The one-dimensional exponential model of H₃⁺

Two electrons on a continuous line repel by w(r) = exp(−r/2), in atomic units. Fixed nuclei of charges 1, 1 and 1 at x = −2.25, −0.75 and 2.25 attract each with v(x) = −exp(−|x + 2.25|/2) − exp(−|x + 0.75|/2) − exp(−|x − 2.25|/2). E is the lowest singlet. Nuclear repulsion is not included.

Bounds, including those on v and orbital energies, are rounded outwards (lower ones down, upper ones up). Gaps come from the printed numbers.

Cutting the line at ±9 with Neumann conditions can only lower E, and v ≥ −0.054 outside. With one or two electrons out there, their repulsion dropped and the rest bounded as below, the energy is at least −1.352 − 0.054 = −1.406 or −2 × 0.054 = −0.108. So a lower bound for |x| < 9 holds on the whole line, up to −1.406.

At the nuclei, v(−2.25) = −1 − exp(−0.75) − exp(−2.25) = −1.578, v(−0.75) = −exp(−0.75) − 1 − exp(−1.5) = −1.695 and v(2.25) = −exp(−2.25) − exp(−1.5) − 1 = −1.329. Inside the cuts, orbitals 1 to 4 have energies of at least −1.352, −0.986, −0.693, −0.358. Dropping w gives E ≥ −2 × 1.352 = −2.704.

A preliminary trial state gives E ≤ −2.19. Bazley's inequality w ≥ P[P(w + c)⁻¹P]⁻¹P − c holds for any projection P and shift c > 0. If P keeps the orbital products with energy under the cutoff −2.19 + c, all others stay at or above −2.19, and a finite matrix gives the bound. For the orbitals (1,1) alone, ⟨w⟩ ≈ 0.593 would become 1/1.674 − 0.1 ≈ 0.497 at c = 0.1. The cutoff −2.09 keeps (1,1) and (1,2), where 1/(w + 0.1) ≈ [[1.674, −0.290], [−0.290, 2.291]]. From unrounded entries and orbital energies, H becomes [[−2.192, 0.077], [0.077, −1.991]], which gives −2.219. The best trial state's main configurations in the first eight orbitals have these uncertified weights.
orbitals | energy | in that matrix's lowest state | in the best trial state
(1,1) | −2 × 1.352 = −2.704 | 0.8971 | 0.7772
(1,2) | −1.352 − 0.986 = −2.338 | 0.1029 | 0.1068
(1,3) | −1.352 − 0.693 = −2.045 | left out | 0.0666
(2,2) | −2 × 0.986 = −1.972 | left out | 0.0442
(2,3) | −0.986 − 0.693 = −1.679 | left out | 0.0029
(1,4) | −1.352 − 0.358 = −1.710 | left out | 0.0008
(3,3) | −2 × 0.693 = −1.386 | left out | 0.0006
all others | – | under 0.0005 | 0.0009

Rayleigh–Ritz with walls at ±9 gives upper bounds, and gaps are relative to w's effect, 0.506.
c | cutoff | Neumann states | lower | upper | gap | time
0.1 | −2.09 | 2 | −2.219 | −2.127 | 18% | 20 ms
0.7 | −1.49 | 7 | −2.1995 | −2.1959 | 0.71% | 20 ms
1.5 | −0.69 | 22 | −2.19850 | −2.19757 | 0.18% | 20 ms
3 | 0.81 | 64 | −2.19820 | −2.19790 | 0.059% | 30 ms
10 | 7.81 | 257 | −2.198082 | −2.198057 | 0.0049% | 60 ms
30 | 27.81 | 788 | −2.1980735 | −2.1980694 | 0.00081% | 0.56 s
So −2.1980735 ≤ E ≤ −2.1980694. Removing one electron leaves H₃²⁺ in [−1.35151, −1.35150], costing 0.8465594 to 0.8465735.

Moving the three nuclei gives:
spacings | nuclear repulsion | that plus E
0.5, 2 | w(0.5) + w(2) + w(2.5) = 1.4332 | [−1.32016, −1.32014]
1, 2.5 | w(1) + w(2.5) + w(3.5) = 1.0668 | [−1.39093, −1.39091]
1.5, 3 | w(1.5) + w(3) + w(4.5) = 0.80089594 | [−1.3971776, −1.3971734]
2, 3.5 | w(2) + w(3.5) + w(5.5) = 0.6056 | [−1.37637, −1.37636]
3, 4.5 | w(3) + w(4.5) + w(7.5) = 0.3520 | [−1.31733, −1.31732]
So along this path the total has a local minimum between (1, 2.5) and (2, 3.5).